A donor with three different masses

The masses along x, y and z are 1, 4 and 10. In effective atomic units H = ½p_x² + 0.125p_y² + 0.05p_z² − 1/r. Enclose E, the second level with odd parity under x → −x, odd parity under y → −y and even parity under z → −z, in the 3D continuum.

Bounds are rounded outwards (lower ones down, upper ones up). Gaps and percentages come from the printed numbers.

Lowering every inverse mass to 0.1 leaves a Coulomb level with n = 4, so E ≥ −1/(2·0.1·4²) ≥ −0.31250.

To prove E ≥ ε, show that H − ε has at most one negative eigenvalue. For a share t of the kinetic energy, write H − ε = [t(p² + λ²)/2 − 1/r] + W. The bracket is diagonal in the Sturmians, which are Coulomb functions with the common exponent λ and ⟨1/r⟩ = 1. Its entries are tλn − 1, with n = radial nodes + ℓ + 1, so only the first few are negative. W is a sum of squares ‖Xψ‖². Projecting each Xψ on a few Sturmians can only lower it, and leaves a finite matrix (Bazley–Fox).

Take t = 0.1, λ = 1.7 and ε = −0.14451, so that W = 0.45p_x² + 0.075p_y² + 0.00001. Drop the last term, which is positive. Let c₁ to c₅ be ψ's coefficients on (nℓ, abs(m)) = (3d, 2), (4d, 2), (5d, 2), (5g, 4), (5g, 2). The bracket is nonnegative on all others, and on these it gives
  −0.49c₁² − 0.32c₂² − 0.15c₃² − 0.15c₄² − 0.15c₅².
Projected on n ≤ 4, the term in p_x² adds
  0.9180(c₁ + (√6/12)c₂ − (√21/42)c₃ − (5/8)c₄ + (5√7/56)c₅)²
  + 0.5738(c₂ + (√14/7)c₃ + (√6/12)c₄ − (√42/84)c₅)²
  + 0.3825(c₃)²
  + 0.3825(c₄)²
  + 0.3825(c₅)².
The term in p_y² adds
  0.1530(c₁ + (√6/12)c₂ − (√21/42)c₃ + (5/8)c₄ + (5√7/56)c₅)²
  + 0.09563(c₂ + (√14/7)c₃ − (√6/12)c₄ − (√42/84)c₅)²
  + 0.06375(c₃)²
  + 0.06375(c₄)²
  + 0.06375(c₅)².
The sum has the diagonal 0.581, 0.394, 0.500, 0.743, 0.360. Eliminating c₅ down to c₁ gives the pivots 0.360, 0.702, 0.481, 0.162, −0.172. With only one negative pivot, E ≥ −0.14451.

Now every square is projected on n ≤ N + 1 and ℓ ≤ max ℓ + 1. The upper bound is Rayleigh–Ritz's on n ≤ N, with its own λ, and both are checked in interval arithmetic.
N | max ℓ | functions | λ | t | lower | upper | gap/binding | seconds, given λ
4 | 3 | 2 | 1.5 | 0.096 | −0.109 | −0.056 | 0.71 | 0.07
5 | 4 | 5 | 1.4 | 0.094 | −0.093 | −0.060 | 0.44 | 0.06
7 | 6 | 14 | 1.2 | 0.099 | −0.0815 | −0.0707 | 0.14 | 0.05
9 | 8 | 30 | 1.2 | 0.099 | −0.0766 | −0.0737 | 0.039 | 0.08
12 | 11 | 70 | 1.2 | 0.099 | −0.07529 | −0.07483 | 0.0061 | 0.1
16 | 12 | 154 | 1.2 | 0.099 | −0.075120 | −0.075025 | 0.0013 | 0.2
22 | 14 | 336 | 1.2 | 0.099 | −0.075090 | −0.075069 | 2.8e-4 | 0.4
30 | 17 | 672 | 1.2 | 0.099 | −0.0750833 | −0.0750789 | 5.9e-5 | 2
The binding energy obeys 0.0750789 ≤ −E ≤ 0.0750833, and relative gaps use its lower end. The earlier lower bounds fall short of the best upper one by 316% (heaviest mass) and 92% (the worked projection).

At N = 16 and ε = −0.075120, W = 0.4505p_x² + 0.0755p_y² + 0.0005p_z² + 0.00384. Without the term in p_x², the bound is −0.21; without p_y², the bound is −0.102; without p_z², the bound is −0.07525.

Keeping only the lowest angular momenta, at N = 16 and the same λ, with t searched afresh:
max ℓ | its weight in ψ at N = 30 (uncertified) | lower | upper
2 | 0.6931 | none found | −0.0568
4 | 0.2087 | −0.091 | −0.0682
6 | 0.0721 | −0.0787 | −0.0725
8 | 0.0201 | −0.07586 | −0.07428
10 | 0.0048 | −0.07525 | −0.07486

The best Ritz function's moments (uncertified) are ⟨1/r⟩ ≈ 0.150, ⟨x²⟩ ≈ 44.1, ⟨y²⟩ ≈ 23.2, ⟨z²⟩ ≈ 11.4, ⟨p_x²⟩ ≈ 0.0763, ⟨p_y²⟩ ≈ 0.194 and ⟨p_z²⟩ ≈ 0.253.

Other levels, bounded the same way:
sector | level | lower | upper | level − E ≥ | ≤
even in x, even in y, even in z | 1 | −1.50920 | −1.50889 | −1.43413 | −1.43380
even in x, even in y, odd in z | 1 | −0.562604 | −0.562567 | −0.487526 | −0.487483
even in x, odd in y, even in z | 1 | −0.412024 | −0.411986 | −0.336946 | −0.336902
odd in x, odd in y, even in z | 1 | −0.121612 | −0.121601 | −0.046534 | −0.046517

Varying the mass along z:
mass along z | binding at least | at most
3 | 0.063617 | 0.063621
7 | 0.070993 | 0.070997
10 | 0.075078 | 0.075084
14 | 0.07962 | 0.07973